Building a superpotential for the Yukawa (Debye–Hückel) potential, one function at a time

In the continuum in three dimensions, H = −½∇² + V(r) in atomic units, with V(r) = −e^(−0.01r)/r. Bound the lowest level E with ℓ = 0 and with ℓ = 1 by factorizing H. Errors are relative to the binding energy.

Bounds are rounded outwards (lower ones down, upper ones up). Errors come from the printed numbers, unless stated otherwise; those marked "under" are worst cases, rounded up.

For ℓ = 0 and any φ(r), let A = d/dr − 1/r + φ. On reduced radial functions H = ½A†A + L, where L = V + ½(φ′ + 2φ/r − φ²), so E ≥ inf L (Barta), as A†A ≥ 0. If the solution of Au = 0 has a finite norm and energy, it gives the upper bound ⟨L⟩. Maximizing inf L is a convex problem. Of 27 candidate terms, each step adds the one that does best and can be rounded and proved in interval arithmetic, with near ties going to the shorter formula. A few of the others, picked by rank, are compared with it, using unrounded and uncertified optima. The tables give each step's bounds, L at a few radii, and the time to round and prove the lower bound. Errors are measured from the middle of the node count's interval.

1. Alone, a constant leaves an error of 2.0%. Using 1/(5 + r) instead would make it 8.5 times as large, and using e^(−0.2r) instead would make it 10 times as large. With φ = 1, L = 1/r − 0.5 − e^(−0.01r)/r ≥ −0.5, tightest at r = ∞. Here u = r exp(−r).
2. Adding 1/(5 + r) removes 92% of the error. That gain would be 99% as large with e^(−0.2r), 54% with 1/r and under 1% with r e^(−r). With φ = 0.9907 + 0.056/(5 + r), L = 0.9907/r − 0.490743245 − e^(−0.01r)/r + 0.056/(r(5 + r)) − 0.0554792/(5 + r) − 0.029568/(5 + r)² ≥ −0.49084, tightest at r ≈ 0.95. Here u = r (5 + r)^(−0.056) exp(−0.9907r).
3. Adding r/(25 + r²) removes 95% of the error. That gain would be 99.8% as large with r e^(−0.2r), 88% with r/√(4 + r²) and under 1% with 1/r. With φ = 0.99 + 0.051/(5 + r) + 0.0379r/(25 + r²), L = 0.99/r − 0.49005 − e^(−0.01r)/r + 0.051/(r(5 + r)) − 0.05049/(5 + r) + 0.05685/(25 + r²) − 0.037521r/(25 + r²) − 0.0268005/(5 + r)² − 0.0019329r/((5 + r)(25 + r²)) − 0.038618205r²/(25 + r²)² ≥ −0.490115, tightest at r ≈ 0.59 and 2.6.
4. Adding r/(1 + r²) removes 62% of the error. That gain would be 95% as large with r e^(−r²). With φ = 0.99 + 0.0501/(5 + r) + 0.0371r/(25 + r²) + 0.00032r/(1 + r²), φ′ = −0.0501/(5 + r)² − 0.0371(5 + r)(r − 5)/(25 + r²)² − 0.00032(1 + r)(r − 1)/(1 + r²)² and L ≥ −0.49009, tightest at r ≈ 0.84 and 2.2.

A validated node count gives −0.490074507 < E < −0.490074506.
step | lower | error | upper | error | L(0.2) | L(0.66) | L(1.3) | L(2.4) | L(5) | time
1 | −0.5 | 2.0% | −0.4900745030 | 7.1×10⁻⁷% | −0.4900 | −0.4900 | −0.4901 | −0.4901 | −0.4902 | 3 ms
2 | −0.49084 | 0.16% | −0.49007387 | 0.00013% | −0.48517 | −0.49060 | −0.49068 | −0.48962 | −0.48757 | 30 ms
3 | −0.490115 | 0.0083% | −0.4900745006 | 1.2×10⁻⁶% | −0.489757 | −0.490112 | −0.490074 | −0.490111 | −0.489614 | 60 ms
4 | −0.49009 | 0.0032% | −0.4900744973 | 1.9×10⁻⁶% | −0.490086 | −0.490087 | −0.490084 | −0.490087 | −0.489528 | 80 ms

Refitting without one term multiplies the final unrounded error by 110 (a constant), 710 (1/(5 + r)), 45 (r/(25 + r²)) and 2.7 (r/(1 + r²)).

For ℓ = 1, L = V + ½(φ′ + 4φ/r − φ²).

1. Alone, a constant leaves an error of 8.5%. Using 1/(20 + r) instead would make it 1.1 times as large, and using e^(−0.05r) instead would make it 1.3 times as large. With φ = 0.5, L = 1/r − 0.125 − e^(−0.01r)/r ≥ −0.125, tightest at r = ∞. Here u = r² exp(−0.5r).
2. Adding 1/(20 + r) removes 96% of the error. That gain would be 99% as large with e^(−0.05r). With φ = 0.4808 + 0.45/(20 + r), L = 0.9616/r − 0.11558432 − e^(−0.01r)/r + 0.9/(r(20 + r)) − 0.21636/(20 + r) − 0.32625/(20 + r)² ≥ −0.1156, tightest at r ≈ 3.8 and ∞. Here u = r² (20 + r)^(−0.45) exp(−0.4808r).
3. Adding r e^(−0.05r) removes 98% of the error. That gain would be 98% as large with r e^(−0.0025r²). With φ = 0.48 + 0.40003/(20 + r) + 0.000894r e^(−0.05r), L = 0.96/r − 0.1152 − e^(−0.01r)/r + 0.002235e^(−0.05r) − 0.00045147r e^(−0.05r) − 0.000000399618r²e^(−0.1r) + 0.80006/(r(20 + r)) − 0.1920144/(20 + r) − 0.00035762682r e^(−0.05r)/(20 + r) − 0.28002700045/(20 + r)² ≥ −0.1152532, tightest at r ≈ 5.0.

A validated node count gives −0.115245225 < E < −0.115245223.
step | lower | error | upper | error | L(1) | L(2.8) | L(4.7) | L(7.3) | L(10) | time
1 | −0.125 | 8.5% | −0.11524508 | 0.00012% | −0.1150 | −0.1151 | −0.1152 | −0.1154 | −0.1155 | 3 ms
2 | −0.1156 | 0.31% | −0.1152441 | 0.00098% | −0.11222 | −0.11546 | −0.11553 | −0.11505 | −0.11448 | 30 ms
3 | −0.1152532 | 0.0069% | −0.1152452181 | under 6×10⁻⁶% | −0.1152503 | −0.1152490 | −0.1152530 | −0.1152434 | −0.1151982 | 50 ms

These factorizations alone put the excitation energy between 0.374821 and 0.374845.